Closing an energy window from both sides: 6 electrons in 6 orbitals of the molecule BH₄NO (SMILES NBO) with its H4–N–B–O dihedral at 150°

The molecule BH₄NO (SMILES NBO), turned about its N–B bond so that the dihedral H4–N–B–O is 150° (from 0°). Bond lengths in Å: N–H5 1.00; B–H6 1.17. We keep 6 electrons in 6 localized RHF/6-31G orbitals, and freeze the other 18. Filled in the mean field: 1 = σ(N–H5), 2 = σ(B–H6), 3 = p(N). Empty: 4 = p(B), 5 = σ*(N–H5), 6 = σ*(B–H6).

H = Σ h_pq E_pq + ½ Σ (pq|rs)(E_pq E_rs − δ_qr E_ps), where E_pq = a_p†a_q + b_p†b_q, and a and b annihilate up and down electrons. Our bounds are for this finite model, defined by these rounded integrals, with h_pq = h_qp, (pq|rs) = (qp|rs) = (rs|pq) and all others zero. Repulsion integrals under 8 were replaced by their mean field. All energies are in millihartree.
h11 = −3011, h22 = −2155, h33 = −2564, h44 = −1737, h55 = −1947, h66 = −1349, h12 = 24, h13 = 2, h14 = −42, h15 = −338, h16 = −43, h23 = 24, h25 = 26, h26 = −101, h34 = 188, h36 = −42, h45 = 8, h46 = −20, h56 = −11
(11|11) = 752, (11|22) = 214, (11|33) = 526, (11|44) = 301, (11|55) = 681, (11|66) = 238, (22|22) = 637, (22|33) = 264, (22|44) = 397, (22|55) = 207, (22|66) = 598, (33|33) = 593, (33|44) = 354, (33|55) = 491, (33|66) = 286, (44|44) = 460, (44|55) = 286, (44|66) = 413, (55|55) = 676, (55|66) = 229, (66|66) = 606
(13|13) = 43, (14|14) = 10, (15|15) = 171, (24|24) = 34, (26|26) = 141, (34|34) = 51, (35|35) = 21, (46|46) = 28
(11|14) = 32, (11|15) = 48, (11|16) = 36, (11|25) = −16, (11|26) = 32, (11|34) = −93, (11|36) = 23, (11|45) = 9, (11|56) = 20, (22|14) = −9, (22|15) = 31, (22|16) = −13, (22|25) = 22, (22|26) = −46, (22|34) = 41, (22|36) = −13, (22|56) = −14, (33|14) = 14, (33|15) = 126, (33|16) = 17, (33|25) = −8, (33|26) = 42, (33|34) = −92, (33|36) = 22, (33|45) = 9, (33|56) = 17, (44|15) = 52, (44|26) = 74, (44|34) = 29, (55|14) = 27, (55|15) = 10, (55|16) = 31, (55|25) = −17, (55|26) = 29, (55|34) = −85, (55|36) = 21, (55|56) = 18, (66|14) = −9, (66|15) = 36, (66|16) = −12, (66|25) = 19, (66|26) = −43, (66|34) = 39, (66|36) = −12, (66|56) = −13
(13|14) = −16, (13|35) = 25, (13|45) = −11, (14|34) = −9, (14|35) = −10, (15|34) = −36, (15|36) = 10, (15|45) = 11, (15|56) = 13, (16|34) = −9, (23|24) = 8, (24|46) = 27, (25|26) = −8, (26|34) = 11, (26|56) = 10, (34|36) = −11, (35|45) = −9

We want a narrow window on the energy E of the lowest singlet. Is the lower bound or the trial state more at fault? The variational 2-RDM (two-electron reduced density matrix) lower bound, or bootstrap, is a semidefinite program. Its unknowns are the one- and two-body moments (expectation values), and it minimizes ⟨H⟩ under conditions that the true state meets. The moments that it finds, the minimizer, need not be those of any state. They can be taken real, and averaged over spin rotations. We start with the sum rules ⟨N⟩ = 6, ⟨E_pq N⟩ = 6⟨E_pq⟩ and ⟨S²⟩ = 0, and with ⟨O†O⟩ ≥ 0 for every O that removes two electrons (the P condition), adds two (Q) or moves one (G). At each step we try further conditions, going on to larger ones, up to a limit, if none gains much. We shortlist them by their results, and from that list keep the cheapest that gains at least three quarters as much as the best. We then try some larger trial states, and take the smallest that would gain more than that condition did. As if full CI were out of reach, we allow at most 148 coefficients.

For orbital 1, say, α1 = a1†a1, β1 = b1†b1, α1′ = 1 − α1, n1 = E11, m1 = 2 − n1, S1 is its spin, and z1, s1 and d1 project on zero, single and double occupation. A configuration lists the number of electrons in each orbital. The upper bound comes from a cheap configuration-interaction (CI) trial state, here CI in the configurations 222000, 022020, 202002, 121110 and 220200, at −9578.344. Its main configurations, with their weights rounded down, are 222000 98.3%, 022020 0.73%, 202002 0.60%, 220200 0.17%, 121110 0.13%. We start from the minimizer's likeliest configuration, and add others, now and later, in order of their gains in perturbation theory. Numbers are computed in floating point unless they are called proved. Proved bounds are rounded outwards. Unproved energies and gains can be off by 1 in their last digit, as we round them so that they add up. Working uses the printed numbers, an expectation value given without working uses the unrounded moments, and a 0 may be a small number rounded.

Step 1. P, Q and G give −9583.590, which leaves a gap of 5.246. We show a few of the moments, rounded, in units of 10⁻⁴. We mostly pick ones that differ a lot from the trial state's, or that a test below depends on.
moment | meaning | trial state | minimizer
m1n5 | holes in σ(N–H5) times electrons in σ*(N–H5) | 307 | 335
m2m3 | holes in σ(B–H6) times holes in p(N) | 0 | 164
m2n5 | holes in σ(B–H6) times electrons in σ*(N–H5) | 0 | 184
m3n5 | holes in p(N) times electrons in σ*(N–H5) | 14 | 114
n4n5 | electrons in p(B) times electrons in σ*(N–H5) | 14 | 142
E42² | a pair from σ(B–H6) to p(B) | 0 | −629
E53E14 | electrons from p(N) to σ*(N–H5) and from p(B) to σ(N–H5) | 0 | 16
Against the trial state, the minimizer changes the terms of H that move no electrons by +6.57. Among the others, it saves most on moving a pair from σ(B–H6) to p(B) (−2.14), then two electrons from σ(N–H5) and p(N) to p(B) and σ*(B–H6) (−1.56), then a pair from p(N) to p(B) (−1.40).
With K = n4 + n5 + n6 electrons excited, ⟨K(K − 1)⟩/⟨K⟩ would be 1 for double excitations alone. It is 1.00 in the trial state and 2.54 in the minimizer, whose excitations come in larger bunches.

Erdahl's T1 condition is ⟨O†O + OO†⟩ ≥ 0 for any sum O of products of three annihilators. The three-body terms cancel. T2 is like T1, but for products of a creator followed by two annihilators. The negative eigenvalues of the whole T1 matrix, over spin orbitals, add up to −933 in those units, with most weight on products of the orbitals 135 (13%), 246 (13%), 125 (6%) and 134 (6%). Those of T2 add up to −4507, led by 2†36 (4%), 4†15 (3%), 3†26 (3%) and 5†14 (3%).

To find the numbered tests, we scan thousands of simple inequalities at the minimizer, and pick a few that it breaks, favouring short ones with a large estimated gain.

(1) An odd number of electrons in σ(N–H5), p(N) and σ*(N–H5) leaves a net spin. With Y = m1 + m3 − n5 − 1 and T = S1 + S3 − S5, Y + 2Tz is odd, so its square is at least 1, and averaging over rotations gives 3Y² + 4T² ≥ 3.
⟨Y²⟩ = ⟨1 − m1 − m3 + 3 n5 + 2 z1 + 2 z3 + 2 d5 + 2 m1m3 − 2 m1n5 − 2 m3n5⟩ = 10000 − 174 − 125 + 3(181) + 2(79) + 2(42) + 2(85) + 2(66) − 2(335) − 2(114) = 9890
⟨T²⟩ = ⟨¾ s1 + ¾ s3 + ¾ s5 + 2 S1·S3 − 2 S1·S5 − 2 S3·S5⟩ = ¾(15) + ¾(42) + ¾(12) + 2(−12) − 2(−9) − 2(12) = 21.75
⟨3Y² + 4T² − 3⟩ = 3(9890) + 4(21.75) − 30000 = −243, which is impossible. The trial state gives 72.

(2) This tests the spins and occupations of p(N) and σ*(N–H5) with the T2 operators u = E41a5, v = E53a5 and w = n5a3, writing (u,v) for ⟨u†v + vu†⟩.
(u,u) = ⟨n5 + ½ m1n4 − ½ m1n5 − ½ n4n5 − 2 S1·S4⟩ = 181 + ½(95) − ½(335) − ½(142) − 2(11) = −32, which is already impossible
(v,v) = ⟨n5 − d5 − 2 S3·S5⟩ = 181 − 85 − 2(12) = 72
(w,w) = ⟨n5 + 2 d5⟩ = 181 + 2(85) = 351
(u,v) = ⟨E53E14⟩ = 16
(u,w) = ⟨−½ E53E14⟩ = −½(16) = −8
(v,w) = ⟨−½ n5 − d5⟩ = −½(181) − 85 = −175.5
For O = 2u − 2v − w, (O,O) = 4(−32) + 4(72) + 351 − 8(16) − 4(−8) + 4(−175.5) = −287, which is impossible. The trial state gives 15.3.

Three sets in braces give the orbitals for each of O's three factors. We can ask that a few orbitals have a positive reduced density matrix, with only the electron numbers and spins that the other orbitals can complete. Its higher moments are new unknowns, shared with any other condition on those orbitals.
A condition's cost is its number of Lagrange multipliers: one for an equation or inequality, and r(r + 1)/2 for each spin block with r rows, which makes 2034 for P, Q and G. Its least eigenvalue is that of its matrix at the current minimizer, in the moments' units, with a row for each distinct product of operators. Its gain is the rise in the bound when we add it and solve again. A density matrix has a row for each allowed state. Higher moments are chosen to make the least eigenvalue as large as possible, even where kept conditions share them.
To search for good orbitals for a type of condition, we estimate the gains of many choices, solve with up to three of the most promising, and list the best. Other candidates may just take the orbitals of a numbered test. In all we solve with 11 conditions, and list 6.
condition | cost | least eigenvalue | gain
(2) with any coefficients | 6 | −37 | 0.356
density matrix of {3,5} | 15 | −4.7 | 0.089
T1 on {3}{1,4}{3,5} | 24 | −20 | 0.605
T2 on {4,5}†{5}{1,3} | 46 | −21 | 0.517
density matrix of {1,3,5} | 105 | −1.5 | 0.875
T2 on {1,4,6}†{1}{3,5,6} | 216 | −19 | 0.708
We keep the density matrix of {1,3,5}, and the gap falls to 4.371.

We can also lower the upper bound. The trial state has 6 coefficients, one for each spin-adapted configuration, and we try some with more.
trial state | coefficients | fall in energy
the same CI with 202200 and 211101 added | 9 | 1.028
the same CI with 202200, 211101, 221100, 220020, 002022, 202011, 121011 and 121101 added | 17 | 2.074
CI with a fixed number of electrons in each group of orbitals (2 in {1,5}, 2 in {2,6}, 2 in {3,4}) | 37 | 0.904
CISD (up to two electrons moved from 222000) | 55 | 2.180
We move to the same CI with 202200 and 211101 added, at −9579.372, and the gap falls to 3.343.

Step 2.
moment | meaning | trial state | minimizer
m1m2 | holes in σ(N–H5) times holes in σ(B–H6) | 0 | 154
m2n4 | holes in σ(B–H6) times electrons in p(B) | 26 | 96
m2n5 | holes in σ(B–H6) times electrons in σ*(N–H5) | 0 | 173
m3n4 | holes in p(N) times electrons in p(B) | 83 | 166
E61E43 | electrons from σ(N–H5) to σ*(B–H6) and from p(N) to p(B) | 0 | 693
⟨K(K − 1)⟩/⟨K⟩ is 2.19, against 1.00 in the trial state.

The negative eigenvalues of T1 add up to −653, led by 246 (11%), 135 (9%), 134 (7%) and 256 (6%). Those of T2 add up to −3160, led by 3†26 (3%), 1†25 (3%), 6†34 (3%) and 4†15 (2%).

(3) This tests the amplitude for moving an electron from σ*(N–H5) to σ*(B–H6) with the T1 operators u = a2a4b6, v = a2a4b5 and w = a3a6b6.
(u,u) = ⟨α2α4β6 + α2′α4′β6′⟩ = ⟨½ m2 − ¼ m2n4 − ¼ m2n6 + ¼ n4n6 + ⅓ S2·S4 − ⅓ S2·S6 − ⅓ S4·S6⟩ = ½(150) − ¼(96) − ¼(275) + ¼(71) + ⅓(−1) − ⅓(−1) − ⅓(2) ≈ −0.7, which is already impossible
(v,v) = ⟨α2α4β5 + α2′α4′β5′⟩ = ⟨½ m2 − ¼ m2n4 − ¼ m2n5 + ¼ n4n5 + ⅓ S2·S4 − ⅓ S2·S5 − ⅓ S4·S5⟩ = ½(150) − ¼(96) − ¼(173) + ¼(75) + ⅓(−1) − ⅓(0) − ⅓(−4) = 27.5
(w,w) = ⟨α3α6β6 + α3′α6′β6′⟩ = ⟨½ m3 + d6 − ½ m3n6⟩ = ½(102) + 65 − ½(73) = 79.5
(u,v) = ⟨−b6†b5α2′ + b6†b5α4⟩ = ⟨−⅓ E65m2 + ⅓ E65n4 + ⅙ E62E25 + ⅙ E45E64⟩ = −⅓(−29) + ⅓(28) + ⅙(−12) + ⅙(−19) ≈ 13.8
(u,w) = ⟨a3†a6†a4a2⟩ = ⟨⅙ E32E64 − ⅙ E62E34⟩ = ⅙(−30) − ⅙(48) = −13
(v,w) = 0
For O = 6u − 2v + w, (O,O) = 36(−0.7) + 4(27.5) + 79.5 − 24(13.8) + 12(−13) − 4(0) ≈ −323, which is impossible. The trial state gives 283. Mixing in 323/606 ≈ 53% of the trial state would repair it, so alone it can close at most that much of the gap.

(4) An odd number of electrons in σ(N–H5), p(N) and p(B) leaves a net spin. With Y = m1 + m3 − n4 − 1 and T = S1 + S3 + S4, Y + 2Tz is odd, so 3Y² + 4T² ≥ 3.
⟨Y²⟩ = ⟨1 − m1 − m3 + 3 n4 + 2 z1 + 2 z3 + 2 d4 + 2 m1m3 − 2 m1n4 − 2 m3n4⟩ = 10000 − 173 − 102 + 3(106) + 2(78) + 2(31) + 2(36) + 2(36) − 2(62) − 2(166) = 9949
⟨T²⟩ = ⟨¾ s1 + ¾ s3 + ¾ s4 + 2 S1·S3 + 2 S1·S4 + 2 S3·S4⟩ = ¾(18) + ¾(40) + ¾(33) + 2(−6) + 2(2) + 2(−24) = 12.25
⟨3Y² + 4T² − 3⟩ = 3(9949) + 4(12.25) − 30000 = −104, which is impossible. The trial state gives 147. So alone it can close at most 104/251 ≈ 41% of the gap.

T2′ extends T2 by letting each of its two squares add its own single annihilators, on any of the same orbitals, to O.
We solve with 13 conditions, and list 8.
condition | cost | least eigenvalue | gain
(4) alone | 1 | – | 0.016
(3) alone | 1 | – | 0.091
(3) with any coefficients | 6 | −8.3 | 0.109
density matrix of {2,4,6} | 105 | −1.2 | 0.337
T2 on {1,4,6}†{1}{3,5,6} | 216 | −12 | 0.220
density matrices of {2,3,4}, {2,4,6} and {3,4,6} | 315 | −1.5 | 0.556
T2′ on {2,3,6}†{2,3}{3,6} | 423 | −12 | 0.182
T1 on {1,5}{1,3,4}{3,4,5,6} | 480 | −13 | 0.681
We keep the density matrices of {2,3,4}, {2,4,6} and {3,4,6}, and the gap falls to 2.787.

trial state | coefficients | fall in energy
the same CI with 221100, 220020, 002022 and 202011 added | 13 | 0.771
CI with at most two singly occupied orbitals | 110 | −1.298
multireference CISD (up to two electrons moved from 222000, 022020 or 202002) | 112 | 1.503
CISDT (up to three electrons moved from 222000) | 120 | 1.250
We move to the same CI with 221100, 220020, 002022 and 202011 added, at −9580.143, and the gap falls to 2.016.

Step 3.
moment | meaning | trial state | minimizer
m1m2 | holes in σ(N–H5) times holes in σ(B–H6) | 2 | 129
m2n4 | holes in σ(B–H6) times electrons in p(B) | 26 | 47
m2n5 | holes in σ(B–H6) times electrons in σ*(N–H5) | 3 | 143
m2n6 | holes in σ(B–H6) times electrons in σ*(B–H6) | 250 | 266
E61E43 | electrons from σ(N–H5) to σ*(B–H6) and from p(N) to p(B) | 0 | 575
Against the trial state, the minimizer changes the terms of H that move no electrons by +3.33. Among the others, it saves most on moving two electrons from σ(N–H5) and p(N) to p(B) and σ*(B–H6) (−1.03), then two electrons from σ(N–H5) and p(N) to σ*(N–H5) and σ*(B–H6) (−0.49), then a pair from σ(B–H6) to σ*(B–H6) (−0.46).
⟨K(K − 1)⟩/⟨K⟩ is 1.78, against 1.00 in the trial state.

The negative eigenvalues of T1 add up to −351, led by 246 (12%), 135 (12%), 256 (9%) and 145 (9%). Those of T2 add up to −1644, led by 5†15 (4%), 1†26 (4%), 4†15 (3%) and 1†15 (3%).

(5) This tests the amplitude for moving a pair from σ(N–H5) to σ*(N–H5) with the T2 operators u = E16a2, v = E15a2 and w = E51a2.
(u,u) = ⟨m2 − ½ m1m2 + ½ m1n6 − ½ m2n6 − 2 S1·S6⟩ = 4
(v,v) = ⟨m2 − ½ m1m2 + ½ m1n5 − ½ m2n5 − 2 S1·S5⟩ = 197
(w,w) = ⟨2 − m1 − m2 − n5 + ½ m1m2 + ½ m1n5 + ½ m2n5 − 2 S1·S5⟩ = 19818
(u,v) = ⟨−½ E65m2 + E61E15⟩ = 31
(u,w) = ⟨E51E61⟩ = 90
(v,w) = ⟨E51²⟩ = −1731
For O = 17u − 10v − w, (O,O) = 289(4) + 100(197) + 19818 − 340(31) − 34(90) + 20(−1731) = −7546, which is impossible. The trial state gives 16995. So alone it can close at most 7546/24541 ≈ 31% of the gap.

(6) This tests the amplitude for moving an electron from σ*(N–H5) to σ*(B–H6) with the T1 operators u = a2a4a6 and v = a2a4a5.
(u,u) = ⟨α2α4α6 + α2′α4′α6′⟩ = ⟨½ m2 − ¼ m2n4 − ¼ m2n6 + ¼ n4n6 + ⅓ S2·S4 + ⅓ S2·S6 + ⅓ S4·S6⟩ = ½(151) − ¼(47) − ¼(266) + ¼(15) + ⅓(0) + ⅓(−1) + ⅓(−2) = 0
(v,v) = ⟨α2α4α5 + α2′α4′α5′⟩ = ⟨½ m2 − ¼ m2n4 − ¼ m2n5 + ¼ n4n5 + ⅓ S2·S4 + ⅓ S2·S5 + ⅓ S4·S5⟩ = ½(151) − ¼(47) − ¼(143) + ¼(68) + ⅓(0) + ⅓(−1) + ⅓(−5) = 43
(u,v) = ⟨−a6†a5α2′ + a6†a5α4⟩ = ⟨−⅙ E65m2 + ⅙ E65n4 − ⅙ E62E25 − ⅙ E45E64⟩ = −⅙(−37) + ⅙(13) − ⅙(−14) − ⅙(−8) = 12
For O = 5u − v, (O,O) = 25(0) + 43 − 10(12) = −77, which is impossible. The trial state gives 25. So alone it can close at most 77/102 ≈ 75% of the gap.

Braces limit O to some orbitals.
We solve with 15 conditions, and list 9.
condition | cost | least eigenvalue | gain
(5) alone | 1 | – | 0.011
(6) alone | 1 | – | 0.096
(5) with any coefficients | 6 | −20 | 0.013
density matrix of {1,5,6} | 105 | −1.2 | 0.283
T1 on {2,4,5,6} | 220 | −8.1 | 0.248
T1 on {3,5}{5,6}{1,3,4,5} | 238 | −5.8 | 0.339
density matrices of {1,2,6}, {1,5,6} and {2,5,6} | 315 | −2.3 | 0.388
T1 on {1,5}{1,3,4}{3,4,5,6} | 480 | −9.1 | 0.552
T2′ on {1,2,4,6}†{1,5}{5,6} | 819 | −9.3 | 0.179
We keep T1 on {1,5}{1,3,4}{3,4,5,6}, and the gap falls to 1.464.

trial state | coefficients | fall in energy
the same CI with 121011 and 121101 added | 17 | 0.275
the same CI with 121011, 121101, 220101 and 121200 added | 19 | 0.457
CI with no singly occupied orbital (DOCI) | 20 | −2.619
CISDT (up to three electrons moved from 222000) | 120 | 0.479
The condition gained more, so the trial state stays.

Step 4.
moment | meaning | trial state | minimizer
m2n5 | holes in σ(B–H6) times electrons in σ*(N–H5) | 3 | 117
n5n6 | electrons in σ*(N–H5) times electrons in σ*(B–H6) | 3 | 106
E52n5 | an electron from σ(B–H6) to σ*(N–H5), times electrons in σ*(N–H5) | 0 | 9
E51E63 | electrons from σ(N–H5) to σ*(N–H5) and from p(N) to σ*(B–H6) | 0 | −251
E61E43 | electrons from σ(N–H5) to σ*(B–H6) and from p(N) to p(B) | 0 | 328
⟨K(K − 1)⟩/⟨K⟩ is 1.62, against 1.00 in the trial state.

The negative eigenvalues of T1 add up to −155, led by 125 (11%), 246 (9%), 126 (9%) and 346 (7%). Those of T2 add up to −819, led by 5†15 (6%), 6†26 (5%), 5†26 (4%) and 2†26 (3%).

(7) This tests the amplitude for moving an electron from σ(B–H6) to σ*(N–H5) with the T1 operators u = a1b2a5 and v = a1a5b5.
(u,u) = ⟨α1β2α5 + α1′β2′α5′⟩ = ⟨½ n5 + ¼ m1m2 − ¼ m1n5 − ¼ m2n5 − ⅓ S1·S2 + ⅓ S1·S5 − ⅓ S2·S5⟩ = ½(177) + ¼(103) − ¼(321) − ¼(117) − ⅓(1) + ⅓(−10) − ⅓(−3) ≈ 2.1
(v,v) = ⟨α1α5β5 + α1′α5′β5′⟩ = ⟨½ m1 + d5 − ½ m1n5⟩ = ½(170) + 79 − ½(321) = 3.5
(u,v) = ⟨b5†b2α1′ − b5†b2α5⟩ = ⟨−½ E52n5 + ⅓ E52m1 − ⅙ E51E12⟩ = −½(9) + ⅓(−12) − ⅙(0) = −8.5
For O = u + v, (O,O) = 2.1 + 3.5 + 2(−8.5) = −11.4, which is impossible. The trial state gives 3.7.

Doublet or quartet limits O to that spin.
We solve with 15 conditions, and list 9. From a long list like this one we also drop some at random, but never the best of all.
condition | cost | least eigenvalue | gain
(7) with any coefficients | 3 | −5.7 | 0.021
(7) for every choice of orbitals | 120 | – | 0.020
density matrices of {1,2,6}, {1,5,6} and {2,5,6} | 315 | −2.3 | 0.174
density matrices of {1,2,5}, {1,2,6}, {1,5,6} and {2,5,6} | 420 | −2.4 | 0.184
T1 on {5,6}{1,2,4}{2,3,4,5,6} | 940 | −10 | 0.120
T2′ on {2,5,6}†{2,5}{1,2,6} | 981 | −9.9 | 0.077
density matrices of {1,2,5,6} and {2,4,5,6} | 1720 | −1.2 | 0.388
quartet T2 on {1,2,5,6}†{1,3,4,5,6}{2,3,4,5,6} | 1830 | −10 | 0.217
all of T1 | 2695 | −12 | 0.359
We keep the density matrices of {1,2,5,6} and {2,4,5,6}, and the gap falls to 1.076.

trial state | coefficients | fall in energy
the same CI with 121011 and 121101 added | 17 | 0.275
the same CI with 121011, 121101, 220101 and 121200 added | 19 | 0.457
the same CI with 121011, 121101, 220101, 121200, 020220, 120210, 022200 and 200202 added | 23 | 0.655
CISDT (up to three electrons moved from 222000) | 120 | 0.479
We move to the same CI with 121011, 121101, 220101 and 121200 added, at −9580.600, and the gap falls to 0.619.

Step 5.
moment | meaning | trial state | minimizer
m3 | holes in p(N) | 66 | 76
n4 | electrons in p(B) | 74 | 86
m3n4 | holes in p(N) times electrons in p(B) | 102 | 119
E43² | a pair from p(N) to p(B) | −870 | −929
E51² | a pair from σ(N–H5) to σ*(N–H5) | −1707 | −1725
Against the trial state, the minimizer changes the terms of H that move no electrons by +1.57. Among the others, it saves most on moving a pair from σ(N–H5) to σ*(N–H5) (−0.30), then a pair from p(N) to p(B) (−0.30), then two electrons from σ(N–H5) and p(N) to p(B) and σ*(N–H5) (−0.28).

The negative eigenvalues of T1 add up to −32, led by 246 (18%), 135 (12%), 345 (9%) and 126 (8%). Those of T2 add up to −137, led by 1†34 (6%), 4†15 (4%), 3†34 (4%) and 1†14 (4%).

We solve with 8 conditions, and list 5.
condition | cost | least eigenvalue | gain
density matrices of {1,2,3}, {1,2,4}, {1,3,4} and {1,4,5} | 420 | −0.05 | 0.030
density matrix of {2,3,4,6} | 860 | −0.05 | 0.084
all of T1 | 2695 | −2.2 | 0.091
T2′ on {1,3,4,5} | 2928 | −1.4 | 0.024
quartet T2 | 4095 | −2.2 | 0.116
We keep all of T1, and the gap falls to 0.528.

trial state | coefficients | fall in energy
the same CI with 020220 and 120210 added | 21 | 0.123
the same CI with 020220, 120210, 022200, 200202, 101112, 002220, 022110 and 210201 added | 28 | 0.260
multireference CISD (up to two electrons moved from 222000 or 022020) | 85 | 0.191
multireference CISD (up to two electrons moved from 222000, 022020 or 202002) | 112 | 0.275
We move to the same CI with 020220 and 120210 added, at −9580.723, and the gap falls to 0.405.

We stop here, as the conditions' gains have become small next to their total so far.

These five additions cost 5315. Leaving out each addition in turn would lose 0.005, 0.006, 0.000, 0.120 and 0.091. So T1 on {1,5}{1,3,4}{3,4,5,6} could now be dropped. For comparison, with the last trial state, P, Q and G would leave 0.568 with all of T1 at a cost of 2695, or 0.247 with all of T2′ at a cost of 30201.

For the conditions that we kept, the Lagrange multipliers write H as a constant plus terms with nonnegative expectation values (a sum-of-squares certificate, too long to print). Rounding them and the trial state, checking in exact arithmetic and rounding the result outwards proves −9581.129 ≤ E ≤ −9580.722.
Evaluating the certificate in the trial state shows where the remaining gap is, rounded so as to add up: 0.042 in P, 0.027 in Q, 0.161 in G, 0.012 in the density matrix of {1,3,5}, 0.006 in the density matrices of {2,3,4}, {2,4,6} and {3,4,6}, 0.054 in the density matrices of {1,2,5,6} and {2,4,5,6} and 0.103 in all of T1. The other condition has under 0.001. Full CI, which is affordable here, gives −9580.957, so 0.234 of the gap is the trial state's own error.